A ring of 15 squares around 1/3 of a flux quantum

A B · · ·
C D E F G
H I ○ ○ J
K L M N O

A flux f = 1/3 threads the hole ○, and the lettered unit squares are field-free, with Neumann walls. Bound the lowest eigenvalue λ₁ of the continuum magnetic Laplacian.

Bounds, including those on the difference between two levels, are rounded outwards (lower ones down, upper ones up). Gaps and that difference come from the printed bounds.

For an upper bound, let ψ have constant modulus, and let its phase change only across the strips from the hole to the outside: E, F, J, M and N of length 1; HI of length 2. They add like resistors, to Σ1/length = 11/2, so λ₁ ≤ (2π/3)²/(15×11/2) ≤ 0.0532.

From below, split ψ into its means on the squares and a remainder, which costs at least π². That gives 1/λ₁ ≤ 1/a + 1/π², where a is the lowest level of the squares' graph Laplacian, with the phase 2π/3 on LM. Less 0.0291, that matrix has these Gaussian pivots:

square | neighbours | diagonal | pivot
A | B C | 1.9709 | 1.971
B | A D | 1.9709 | 1.464
C | A D H | 2.9709 | 2.288
D | B C E I | 3.9709 | 2.495
E | D F | 1.9709 | 1.570
F | E G | 1.9709 | 1.334
G | F J | 1.9709 | 1.221
H | C I K | 2.9709 | 2.332
I | D H L | 2.9709 | 1.616
J | G O | 1.9709 | 1.121
K | H L | 1.9709 | 1.325
L | I K M | 2.9709 | 0.922
M | L N | 1.9709 | 0.886
N | M O | 1.9709 | 0.842
O | J N | 1.9709 | 0.00042

All 15 are positive, so a > 0.0291 and λ₁ ≥ 0.0290. On Crouzeix–Raviart triangles of diameter h:

h | edges | Liu's bound | linear Ritz | gap/Ritz | time
1 | 102 | 0.0318 | 0.0388 | 18% | 9 ms
1/2 | 384 | 0.0335 | 0.0364 | 8.0% | 20 ms
1/4 | 1488 | 0.0343 | 0.0355 | 3.4% | 30 ms
1/8 | 5856 | 0.03462 | 0.03506 | 1.3% | 0.1 s

Given Liu's bound on a higher level, Lehmann–Goerisch with quartic elements encloses two.

f | graph bound | given | λ₁ | λ₂ | strips' bound
1/12 | 0.00194 | λ₃ ≥ 0.497 | 0.002346 to 0.002348 | 0.2507 to 0.2508 | π²/2970 ≤ 0.00333
1/6 | 0.00773 | λ₃ ≥ 0.524 | 0.009283 to 0.009285 | 0.2272 to 0.2274 | 2π²/1485 ≤ 0.0133
1/4 | 0.0169 | λ₃ ≥ 0.559 | 0.02043 to 0.02044 | 0.1976 to 0.1977 | π²/330 ≤ 0.0300
1/3 | 0.0290 | λ₃ ≥ 0.596 | 0.03483 to 0.03484 | 0.1675 to 0.1677 | 8π²/1485 ≤ 0.0532
5/12 | 0.0414 | λ₃ ≥ 0.625 | 0.04976 to 0.04977 | 0.1425 to 0.1426 | 5π²/594 ≤ 0.0831
1/2 | 0.0477 | λ₃ ≥ 0.636 | 0.05737 to 0.05738 | 0.1314 to 0.1315 | 2π²/165 ≤ 0.120

At f = 1/2 they avoid crossing by 0.0740 to 0.0742, and the lower quartic state has these probabilities, in percent and uncertified:

11.7 11.0    ·    ·    ·
11.2  9.9  6.7  3.1  1.1
10.5  9.4    ○    ○  0.1
10.0  8.3  4.9  1.8  0.3